Spectral gap of a quantum graph with ten vertices and 14 wires

The wires are AH, BC, BD, BF, CF, DG, EG of length 1; AB, AI, CG, DE, DF, EH, HJ of length 2. The Hamiltonian is −d²/dx², with ψ continuous and outgoing slopes that add up to zero at each vertex, so λ₁ = 0. Bound the gap λ₂. Then enclose the next levels.

Bounds are rounded outwards (lower ones down, upper ones up). Percentages and ratios come from the printed bounds.

Cutting AI or HJ disconnects the graph, so rearrangement compares it only with an interval of the same length 21 (Nicaise): λ₂ ≥ π²/441 ≥ 0.0223.

From above, take ψ linear on each wire, with A = 7, B = −4, C = −6, D = −5, E = −2, F = −6, G = −5, H = 8, I = 11, J = 12.

wire | ℓ | ∫ψ′² | ∫ψ | ∫ψ²
AB | 2 | 121/2 | 3 | 74/3
AH | 1 | 1 | 15/2 | 169/3
AI | 2 | 8 | 18 | 494/3
BC | 1 | 4 | −5 | 76/3
BD | 1 | 1 | −9/2 | 61/3
BF | 1 | 4 | −5 | 76/3
CF | 1 | 0 | −6 | 36
CG | 2 | 1/2 | −11 | 182/3
DE | 2 | 9/2 | −7 | 26
DF | 2 | 1/2 | −11 | 182/3
DG | 1 | 0 | −5 | 25
EG | 1 | 9 | −7/2 | 13
EH | 2 | 50 | 6 | 104/3
HJ | 2 | 8 | 20 | 608/3
all | 21 | 151 | −7/2 | 2326/3

With its mean removed, λ₂ ≤ 151/(2326/3 − (−7/2)²/21) = 604/3099 ≤ 0.1950.

On all such functions, ∫ψ′² − 0.18∫ψ² has the diagonal (1.7, 3.2, 2.26, 2.64, 1.7, 2.26, 2.26, 1.7, 0.38, 0.38) and the off-diagonals −1.03 for ℓ = 1 and −0.56 for ℓ = 2. Of its pivots 1.70, 3.02, 1.91, 2.22, 1.56, 0.240, −6.08, 1.29, 0.157, 0.063, one is negative, so these functions' gap exceeds 0.18. The rest of a general ψ vanishes at the vertices, adds its energy without a cross term, and costs at least π²/4. By Cauchy–Schwarz, 1/λ₂ ≤ 1/0.18 + 4/π², so λ₂ ≥ 0.1677. Dividing the wires into equal elements, the same two arguments give:

length | nodes | lower | upper | width/upper | time
1 | 17 | 0.1839 | 0.1875 | 1.9% | 2 ms
1/2 | 38 | 0.18447 | 0.18535 | 0.47% | 2 ms
1/4 | 80 | 0.18459 | 0.18482 | 0.12% | 4 ms
1/8 | 164 | 0.184622 | 0.184677 | 0.030% | 20 ms

On a wire of length ℓ, a solution of energy k² is fixed by its end values, which allows an exact count. The number of levels below k² is Σ⌊kℓ/π⌋ plus the number of negative Gaussian pivots of the vertex matrix with diagonal Σ cot kℓ and off-diagonals −1/sin kℓ.

Here every kℓ is below π, so only the pivots count.

k | pivots, A to J | count
0.42968 | 3.91, 6.96, 4.40, 5.11, 3.56, 0.401, −21.9, 2.88, 0.306, 0.00010 | 1
0.42969 | 3.91, 6.96, 4.40, 5.11, 3.56, 0.401, −21.9, 2.88, 0.306, −1.4×10⁻⁵ | 2

The count alone gives 0.1846249 ≤ λ₂ ≤ 0.1846335, and its lower bound is 8.3 times the first one.

The same count encloses the next levels, here beside Friedlander's lower bound (nπ/42)² and the levels ((n − 1)π/21)² of an interval, which are no bound in general.

n | Friedlander | interval | lower | upper
3 | 0.0503 | 0.0895 | 0.3767 | 0.3768
4 | 0.0895 | 0.201 | 0.6243 | 0.6244
5 | 0.139 | 0.358 | 1.115 | 1.117
6 | 0.201 | 0.560 | 1.190 | 1.192
7 | 0.274 | 0.806 | 1.572 | 1.573
8 | 0.358 | 1.10 | 2.001 | 2.002
9 | 0.453 | 1.43 | 2.686 | 2.688
10 | 0.559 | 1.81 | 2.731 | 2.732
11 | 0.676 | 2.24 | 3.689 | 3.690
12 | 0.805 | 2.71 | 4.146 | 4.147